Ranking eight arrangements of LiHeH⁴⁺ at R = 1.25 bohr

Two electrons move in the continuum around fixed charges Z = 3, 2 and 1. In atomic units Ĥ is the sum of h = −∇²/2 − ΣZ/r for each electron and the Coulomb energies among the electrons and among the centres. With R = 1.25, the shapes are:
(a) H, Li and He lie on a line in that order, with spacings R and 2R (C∞v)
(b) He, H and Li lie on a line in that order, with spacings R and 2R (C∞v)
(c) He, Li and H lie on a line in that order, with spacings R and 2R (C∞v)
(d) Li, H and He lie on a line in that order, with spacings R and 2R (C∞v)
(e) Li, He and H lie on a line in that order, with spacings R and 2R (C∞v)
(f) He and H are each a distance R from Li, at an angle of 30° (Cs)
(g) Li and He are each a distance R from H, at an angle of 30° (Cs)
(h) Li and H are each a distance R from He, at an angle of 30° (Cs)
How are their lowest singlets and triplets ordered?

Bounds are rounded outwards (lower ones down, upper ones up). Widths come from the printed bounds.

Each shape's own Coulomb energy, and certified bounds on its lowest one-electron levels, are:

shape | centres' energy | lower bounds on the levels of h
(a) | 3/1.25 + 6/2.5 + 2/3.75 ≈ 5.333 | 1σ −6.107, 2σ −3.517, 3σ −2.859
(b) | 2/1.25 + 3/2.5 + 6/3.75 = 4.4 | 1σ −5.440, 2σ −3.699, 3σ −2.632
(c) | 6/1.25 + 3/2.5 + 2/3.75 ≈ 6.533 | 1σ −6.568, 2σ −4.319, 1π −2.753
(d) | 3/1.25 + 2/2.5 + 6/3.75 = 4.8 | 1σ −5.854, 2σ −3.251, 3σ −2.975
(e) | 6/1.25 + 2/2.5 + 3/3.75 = 6.4 | 1σ −6.458, 2σ −4.411, 1π −2.713
(f) | 2/0.647 + 3/1.25 + 6/1.25 ≈ 10.291 | 1a′ −7.102, 2a′ −5.439, 3a′ −3.393
(g) | 6/0.647 + 2/1.25 + 3/1.25 ≈ 13.27 | 1a′ −8.638, 2a′ −4.646, 3a′ −3.971
(h) | 3/0.6471 + 2/1.25 + 6/1.25 ≈ 11.036 | 1a′ −7.723, 2a′ −4.899, 3a′ −3.638

The electrons' repulsion is positive, so filling those levels gives a lower bound, called bare. Bazley's bound restores part of the repulsion, by the Cauchy–Schwarz inequality 1/r₁₂ ≥ (Q r₁₂ Q)⁻¹ on a set Q of orbital pairs. Correlated Gaussians give the upper bound. If that lies below Bazley's bound ρ on the next level of the same symmetry (or a later one, if several are treated together), their residual, weighted by the inverse kinetic energy, gives a third lower bound (Temple and Lehmann). The lowest singlet has no node and so is totally symmetric, while for other spins the lower bounds are taken over every symmetry and Gaussians are tried in the likeliest. The leading configurations' weights are uncertified. Energies below include the centres' own, unrounded. Each enclosure's width is divided by the difference between the table's highest and lowest upper bounds, and braces group overlapping enclosures.

singlet | lowest found | bare | Bazley | best enclosure | width
(a) | ¹Σ⁺ (1σ)² 96% | −6.881 | −5.302 | [−5.1591827, −5.1591678] | 0.00049%
(b) | ¹Σ⁺ (1σ)² 96% | −6.480 | −4.914 | [−4.7581444, −4.7581127] | 0.0010%
(c) | ¹Σ⁺ (1σ)² 94% | −6.603 | −5.087 | [−4.9665437, −4.9665257] | 0.00059%
(d) | ¹Σ⁺ (1σ)² 96% | −6.908 | −5.349 | [−5.20608530, −5.20607552] | 0.00032%
(e) | ¹Σ⁺ (1σ)² 93% | −6.516 | −5.035 | [−4.9226298, −4.9226030] | 0.00088%
(f) | ¹A′ (1a′)² 92% | −3.914 | −2.543 | [−2.453907, −2.453761] | 0.0048%
(g) | ¹A′ (1a′)² 98% | −4.004 | −2.295 | [−2.1730966, −2.1730655] | 0.0010%
(h) | ¹A′ (1a′)² 96% | −4.410 | −2.796 | [−2.6504385, −2.6503693] | 0.0023%

So (d) < (a) < (c) < (e) < (b) < (h) < (f) < (g), with (d) the lowest of these by at least 0.04689282. Of 28 comparisons with the upper bounds, the bare bounds settle 15, Bazley's 26 and the best 28. Without the centres' energy the order is (g) < (h) < (f) < (c) < (e) < (a) < (d) < (b).

triplet | lowest found | bare | Bazley | best enclosure | width
(a) | ³Σ⁺ 1σ 2σ 99% | −4.291 | −3.866 | [−3.8612790, −3.8612412] | 0.00069%
(b) | ³Σ⁺ 1σ 2σ over 99% | −4.739 | −4.448 | [−4.4408263, −4.4408101] | 0.00030%
(c) | ³Σ⁺ 1σ 2σ over 99% | −4.354 | −3.584 | [−3.5684250, −3.5683890] | 0.00066%
(d) | ³Σ⁺ 1σ 2σ 94% | −4.305 | −4.006 | [−4.0034509, −4.0033836] | 0.0012%
(e) | ³Σ⁺ 1σ 2σ 99% | −4.469 | −3.708 | [−3.6919785, −3.6919510] | 0.00050%
(f) | ³A′ 1a′ 2a′ over 99% | −2.251 | −1.458 | [−1.4338055, −1.4337145] | 0.0017%
(g) | ³A′ 1a′ 2a′ 98% | −0.012 | 1.012 | [1.03124, 1.03240] | 0.021%
(h) | ³A′ 1a′ 2a′ over 99% | −1.586 | −0.778 | [−0.750852, −0.750665] | 0.0034%

So (b) < (d) < (a) < (e) < (c) < (f) < (h) < (g), with (b) the lowest of these by at least 0.4373592. Of 28 comparisons with the upper bounds, the bare bounds settle 20, Bazley's 28 and the best 28. Without the centres' energy the order is (g) < (h) < (f) < (c) < (e) < (a) < (b) < (d).